An electron and a repulsive charge in a narrow cone: hypervirial bounds

In effective atomic units, H = −½∇² + 1/r acts in the 3D continuum region r < 10, cos θ > √(3/5), with ψ = 0 at r = 10 and ψ = 0 on the cone. Use moments of the density to locate E, the lowest level with the angular factor 5cos³θ − 3cos θ, and its force on the wall at r = R = 10, meaning −∂E/∂R at fixed potential. Levels are counted within that sector.

Bounds, including intermediate ones, are rounded outwards (lower ones down, upper ones up), and the e at which the search starts is rounded down. Gaps come from the printed numbers.

With r = 10x and e = 200E, u = r × (radial function) obeys −u″ + Qu = eu, where Q = 12/x² + 20/x. Let ∫u² dx = 1 and w = u′(1)². For g(0) = 0, the commutator with g∂ + ∂g gives ⟨Dg⟩ = g(1)w, where Dg = ½g‴ + 2(e − Q)g′ − Q′g. So
  g = x: w = 2e − 20⟨1/x⟩
  g = x²: w = 4e⟨x⟩ − 24⟨1/x⟩ − 60
  g = x³: w = 6e⟨x²⟩ − 45 − 100⟨x⟩
  g = x⁴: w = 8e⟨x³⟩ − 60⟨x⟩ − 140⟨x²⟩
  g = x⁵: w = 10e⟨x⁴⟩ − 66⟨x²⟩ − 180⟨x³⟩
  g = x⁶: w = 12e⟨x⁵⟩ − 60⟨x³⟩ − 220⟨x⁴⟩
  g = x⁷: w = 14e⟨x⁶⟩ − 39⟨x⁴⟩ − 260⟨x⁵⟩
  g = x⁸: w = 16e⟨x⁷⟩ − 300⟨x⁶⟩
If Dg > 0 inside and g(1) ≤ 0, the two sides have opposite signs, so no level has that e. Dg is linear in e, so checking two energies excludes all between. The windows below are placed knowing the levels, from local-energy bounds.

Since 1/r ≥ 0.1, and the lowest level without it is at least 0.2441, E ≥ 0.3441. The search therefore starts at e = 68.

g = 11x − 47x² + 349x⁴ − 751x⁵ + 620x⁶ − 182x⁷ has g(1) = 0 and
  x·Dg = e(22x − 188x² + 2792x⁴ − 7510x⁵ + 7440x⁶ − 2548x⁷) + 908 + 2820x − 20940x² + 706x³ + 97980x⁴ − 129302x⁵ + 47320x⁶.
At e = 68 that is 908 + 4316x − 33724x² + 706x³ + 287836x⁴ − 639982x⁵ + 553240x⁶ − 173264x⁷, which stays above 2.2 on 0 < x < 1, coming closest near x = 0.53.
At e = 71 that is 908 + 4382x − 34288x² + 706x³ + 296212x⁴ − 662512x⁵ + 575560x⁶ − 180908x⁷, which stays above 0.47 on 0 < x < 1, coming closest near x = 0.75.
This excludes 68 ≤ e ≤ 71.

g = 7x − 83x² + 418x³ − 1144x⁴ + 1820x⁵ − 1676x⁶ + 827x⁷ − 169x⁸ has g(1) = 0 and
  x·Dg = e(14x − 332x² + 2508x³ − 9152x⁴ + 18200x⁵ − 20112x⁶ + 11578x⁷ − 2704x⁸) + 1852 − 13830x + 26840x² + 40040x³ − 227040x⁴ + 336467x⁵ − 215020x⁶ + 50700x⁷.
At e = 98 that is 1852 − 12458x − 5696x² + 285824x³ − 1123936x⁴ + 2120067x⁵ − 2185996x⁶ + 1185344x⁷ − 264992x⁸, which stays above 0.29 on 0 < x < 1, coming closest near x = 0.60.
At e = 104 that is 1852 − 12374x − 7688x² + 300872x³ − 1178848x⁴ + 2229267x⁵ − 2306668x⁶ + 1254812x⁷ − 281216x⁸, which stays above 0.42 on 0 < x < 1, coming closest near x = 0.38.
This excludes 98 ≤ e ≤ 104.

Local-energy bounds show that the lowest level is the only one between e = 71 and 98, with the next Δ ≈ 66.5 higher. For each degree of g, linear programs extend chains of excluded windows inwards from those two values until the steps become small, each aimed part of the way to the known level and checked exactly. On what is left, any g with g(1) = 1 puts w between the extremes of Dg.
degree | new windows | e ≥ | e ≤ | gap/Δ | w ≥ | w ≤ | seconds
4 | 0 | 71 | 98 | 0.41 | 113 | 165 | 0.06
6 | 0 | 71 | 98 | 0.41 | 113 | 165 | 0.08
8 | 9 | 71 | 84 | 0.20 | 115 | 138 | 0.3
10 | 12 | 77.9 | 79.8 | 0.029 | 126.8 | 130.3 | 0.4
12 | 13 | 78.45 | 78.56 | 0.0017 | 127.80 | 128.00 | 0.6
14 | 12 | 78.5062 | 78.5135 | 1.1e-4 | 127.896 | 127.910 | 0.8
16 | 12 | 78.50995 | 78.51046 | 7.7e-6 | 127.90350 | 127.90444 | 1
The best of these give 0.3925497 ≤ E ≤ 0.3925523, and the force w/(2R³) = w/2000 lies between 0.06395175 and 0.06395222.

The eigenfunction has e ≈ 78.5, ⟨1/x⟩ ≈ 1.456, ⟨x⟩ ≈ 0.7096 and ⟨x²⟩ ≈ 0.5177 (uncertified), so the first relation reads w ≈ 157.0 − 29.1 ≈ 128.